Stark shift of ethynylphosphine at 50 kV/cm

Treat ethynylphosphine (SMILES C#CP) as a rigid rotor with principal axes a, b and c, ignoring nuclear spin. Its calculated dipole (B3LYP/def2-SVPD) is 0.14 D along the a axis and 0.55 D along the c axis. With no angular momentum about the field, a state is a function of the field's direction n = (x, y, z) in the frame (a, b, c). In GHz, with its rounded rotational constants, a coupling of 0.5034 per D·kV/cm and L = −i n×∇ on the unit sphere,

H = 128.7 L_x² + 5.052 L_y² + 5.029 L_z² − 3.5x − 13.8z.

Bound its lowest eigenvalue E, and how well 50 kV/cm orients the dipole. All claims are about this model, not about experiment.

Bounds, including derived ones and any figure marked "at least", are rounded outwards (lower ones down, upper ones up), and the field term's minimum is rounded down. Gaps and percentages come from the printed bounds.

The field term alone gives E ≥ −14.2370. To use the kinetic energy, take Barta's bound E ≥ min Hψ/ψ with ψ = exp(k·n). The linear part of this local energy is (10.081k_x − 3.5)x + (133.752k_z − 13.8)z, when k_y = 0, and the rest is −128.7(n×k)_x² − 5.052(n×k)_y² − 5.029(n×k)_z². Cancelling the linear part, with k ≈ (0.347, 0, 0.103), proves E ≥ −1.98. The better choice k = (0.27, 0, 0.1) has

Hψ/ψ ≈ −0.7781x − 0.4248z − 0.0505x² + 0.2728xz − 1.6536y² − 0.3683z².

Add 1.654(x² + y² + z² − 1), which is zero, and complete the squares:

1.603(x + 0.08507z − 0.2426)² + 0.0003859y² + 1.274(z − 0.1407)² − 1.7736.

Done in exact fractions, this gives E ≥ −1.774.

From above, k = (0.33, 0, 0.103) has |⟨n⟩| = coth 2|k| − 1/(2|k|) = 0.223442, with |k| = 0.345701, and energy (0.223442/0.345701)(5.0405·0.33² + 66.876·0.103² − 3.5·0.33 − 13.8·0.103). Hence E ≤ −0.8518.

For a convergent ladder, keep the spherical harmonics up to J, and within the rest replace the field term by its minimum, about −14.2370. That lowers H and leaves only shell J + 1 coupled; higher shells lie above 5.029(J + 2)(J + 3) − 14.2370. At J = 0 the coupled levels solve E = −3.5²/[3(−4.16 − E)] − 13.8²/[3(119.52 − E)], the rest of shell 1 lies at 119.49, and the bound is the least of all these.

J | lower | Ritz (upper) | gap/|E| | time
0 | −5.1 | 0 | 596% | 4 ms
1 | −0.858 | −0.845 | 1.5% | 4 ms
2 | −0.855835 | −0.855809 | 0.0030% | 4 ms
3 | −0.85583041 | −0.85583035 | 7.0×10⁻⁶% | 5 ms

So the exponentials miss E by 107% from below and 0.47% from above, and the ladder passes them at J = 1 and J = 2. Second-order perturbation theory, −(3.5²/10.081 + 13.8²/133.752)/3 = −0.8797, is too low by at least 0.023. Harmonic libration about the field, with quanta 11.99 and 58.75, gives half their sum less 14.2370, or 21.133, too high by at least 21. Taken alone, the dipole along a gives [−0.39384, −0.39383] and the dipole along c gives [−0.47466, −0.47465]; their sum is too low by at least 0.012.

E is concave in the field, and its slope against the relative field is −√(3.5² + 13.8²)⟨cos⟩, for the angle between dipole and field. At 49.5 and 50.5 kV/cm it is at least −0.83923 and −0.87259, against at most −0.85583 midway. So (−0.83923 + 0.85583)/0.01 ≤ √(3.5² + 13.8²)⟨cos⟩ ≤ (−0.85583 + 0.87259)/0.01, and for ethynylphosphine ⟨cos⟩ lies in [0.1165, 0.1178]. The last Ritz state has ⟨n⟩ = (0.212, 0, 0.067), uncertified, for a dipole along (0.246, 0, 0.969). The next eigenvalue of this H, 10.081 above E without a field, lies in [10.03287, 10.03289] by the last row's matrices, which is 10.8887 to 10.8888 above it.

Gaps and ratios use the printed bounds unless stated. Intermediate decimals and uncertified values are each rounded from full precision, but the libration estimate uses the printed ones. The comparisons with E use the table's best bounds, which are tighter than the worked exponentials'.